Ising model on the two-sublattice honeycomb lattice, with J₁, J₂, J₂′ and Y

The infinite two-sublattice honeycomb lattice consists of the integer points (x, y) with x − y ≡ 1 (type A) or 2 (type B) mod 3, with metric R² = x² + xy + y². Each site has a spin σ = ±1, and H = Σ J σᵢσⱼ + Σ Y σᵢσⱼσₖσₗ, counting each pair once, with couplings labelled by symmetry class. Y acts on every image of the centred triangle (1,0), (−1,1), (0,1), (0,2) (1/2 per site).

class | R² | example | pairs per site
1 | 1 | (1,0) to (0,1), A–B | 3/2
2 | 3 | (1,0) to (0,2), A–A | 3/2
2′ | 3 | (2,0) to (0,1), B–B | 3/2

Bound the ground-state energy per site, E₀, for (J₁, J₂, J₂′, Y) = (12, 3, 13, 6), (3, 1, 1, −1), (4, −2, 3, −1) and (−12, −2, 7, 1).

With spatial averages C = ⟨σᵢσⱼ⟩ and U = ⟨σᵢσⱼσₖσₗ⟩, the energy per site is E = (3/2)J₁C₁ + (3/2)J₂C₂ + (3/2)J₂′C₂′ + (1/2)YU. An inequality that holds in every state of a small cluster can be averaged over all the cluster's symmetry images. That makes it a linear constraint on these moments in any configuration, periodic or not. Below, a, b, c, … are the values on a cluster's sites, in order, and brackets give the classes of their pairs. Each step adds a constraint that the last optimum violates, and minimizes E again. The steps were picked from a wider search, with the final certificate known.

For (12, 3, 13, 6), E = 18C₁ + (9/2)C₂ + (39/2)C₂′ + 3U. Term by term, E ≥ −45 at the moments (C₁, C₂, C₂′, U) = (−1, −1, −1, −1).
On the triangle a (1,0), b (2,0), c (0,1) [ab, ac in class 1; bc in 2′], ⟨(a+b+c)²⟩ = 3 + 4C₁ + 2C₂′ ≥ 1, as the sum is odd, so L₁ = 1 + 2C₁ + C₂′ ≥ 0. It was −2 at the last optimum; now linear programming gives E ≥ −27 at (0, −1, −1, −1).
On the equilateral triangle a (1,−1), b (2,0), c (0,1) [all pairs in class 2′], (a+b+c)² ≥ 1 gives L₂ = 1 + 3C₂′ ≥ 0. It was −2; now E ≥ −20 at (−1/3, −1, −1/3, −1).
On (1,0), (−1,1), (0,2) [all pairs in class 2], (a+b+c)² ≥ 1 gives L₃ = 1 + 3C₂ ≥ 0. It was −2; now E ≥ −17 at (−1/3, −1/3, −1/3, −1).
On the centred triangle a (1,0), b (−1,1), c (0,1), d (0,2) [ac, bc, cd in 1; ab, ad, bd in 2; abcd in U], ⟨(1−a)(1−b)(1−c)(1−d) + (1+a)(1+b)(1+c)(1+d)⟩ = 2 + 6C₁ + 6C₂ + 2U, so L₄ = 1 + 3C₁ + 3C₂ + U ≥ 0. It was −2; now E ≥ −14 at (−1/3, 1/3, −1/3, −1).
The certificate is E + 14 = (27/4)L₁ + (17/4)L₂ + (3/2)L₄ + (3/2)(1 + U), in which no term is negative. From above, a search of periodic cells suggests σ = −1 only where 7x − y ≡ 1, 2, 5, 7, 10, 16, 20, 23 mod 24 (16-site cell). Per cell 16 of 24, 8 of 24 and 16 of 24 pairs are antiparallel, which matches the optimum, so E₀ = −14.
Relative to the ordering energy (a uniformly random configuration’s energy minus this one’s), 14, the gap went 221%, 93%, 43%, 21%, 0, and dropping one constraint reopens it to 64% (L₁), 61% (L₂) or 21% (L₄). For general couplings the multipliers are (3J₁ − 3J₂)/4 on L₁, (J₂ + 2J₂′ − J₁)/4 on L₂, J₂/2 on L₄ and (Y − J₂)/2 on (1 + U). Varying Y alone, the proof holds for Y ≥ 3. Below 3 the structure is beaten by σ = −1 only where x + y ≡ 0 mod 2 (4-site cell), with moments (−1/3, −1/3, −1/3, 1).

For (3, 1, 1, −1), E = (9/2)C₁ + (3/2)C₂ + (3/2)C₂′ − (1/2)U. With L₁ to L₄, E ≥ −3 at (−1, 1/3, 1, 1).
The certificate is E + 3 = (3/2)L₁ + (1/2)L₄ + (1 − U). Take σ = −1 only where x + y ≡ 0 mod 2 (4-site cell). Per cell 4 of 6, 4 of 6 and 4 of 6 pairs are antiparallel, and the moments are (−1/3, −1/3, −1/3, 1), so E₀ = −3.
Relative to the ordering energy, 3, dropping one constraint reopens the gap to 67% (L₁) or 33% (L₄). The simpler choice of σ = +1 on type A and σ = −1 on type B has moments (−1, 1, 1, −1), so the certificate's nonzero term is 1 − U = 2, and it lies 2 above the lower bound.

For (4, −2, 3, −1), E = 6C₁ − 3C₂ + (9/2)C₂′ − (1/2)U. With L₁ to L₄, E ≥ −7 at (−1/3, 1, −1/3, 1).
On the centred triangle a (1,0), b (−1,1), c (0,1), d (0,2), add these lines, whose means follow the arrows:
  ac + bc + cd → 3C₁
  −(ab + ad + bd) → −3C₂
  −3abcd → −3U
Over 2⁴ states the least sum is −3, so L₅ = 1 + C₁ − C₂ − U ≥ 0. It was −4/3; now E ≥ −19/3 at (−1/3, 1, −1/3, −1/3).
The certificate is E + 19/3 = (11/4)L₁ + (7/12)L₂ + (1/2)L₅ + (5/2)(1 − C₂). Take σ = −1 only at (2,0), (0,1), with periods (3,0), (0,3) (6-site √3×√3 cell). Per cell 6 of 9, 0 of 9 and 6 of 9 pairs are antiparallel, which matches the optimum, so E₀ = −19/3.
Relative to the ordering energy, 19/3, the gap went 11%, 0, and dropping one constraint reopens it to 58% (L₁), 18% (L₂) or 11% (L₅). As C₁ = −1/3 + (1/2)L₁ − (1/6)L₂, any configuration within ε of E₀ has −1/3 − (2/7)ε ≤ C₁ ≤ −1/3 + (2/11)ε.

For (−12, −2, 7, 1), E = −18C₁ − 3C₂ + (21/2)C₂′ + (1/2)U. With L₁ to L₅, E ≥ −25 at (1, 1, −1/3, −1).
On the sites of L₁, (b+c−a)² ≥ 1 gives L₆ = 1 − 2C₁ + C₂′ ≥ 0. It was −4/3; now E ≥ −13 at (1/3, 1, −1/3, −1).
On the sites of L₅, add:
  −(ac + bc + cd) → −3C₁
  −(ab + ad + bd) → −3C₂
  3abcd → 3U
Over 2⁴ states the least sum is −3, so L₇ = 1 − C₁ − C₂ + U ≥ 0. It was −4/3; now E ≥ −37/3 at (1/3, 1, −1/3, 1/3).
The certificate is E + 37/3 = (7/12)L₂ + (35/4)L₆ + (1/2)L₇ + (5/2)(1 − C₂). Take σ = +1 only at (0,1), with periods (3,0), (0,3) (6-site √3×√3 cell). Per cell 3 of 9, 0 of 9 and 6 of 9 pairs are antiparallel, which matches the optimum, so E₀ = −37/3.
Relative to the ordering energy, 37/3, the gap went 103%, 5.4%, 0, and dropping one constraint reopens it to 9.5% (L₂), 95% (L₆) or 5.4% (L₇). For general couplings the multipliers are (3J₁ + 6J₂′ + Y)/12 on L₂, (−3J₁ − Y)/4 on L₆, Y/2 on L₇ and (−3J₂ − Y)/2 on (1 − C₂). Varying J₂′ alone, the proof holds for J₂′ ≥ 35/6. Below 35/6 the structure is beaten by σ = +1 everywhere, with moments (1, 1, 1, 1).

The searches whose results were kept took 0.5 s.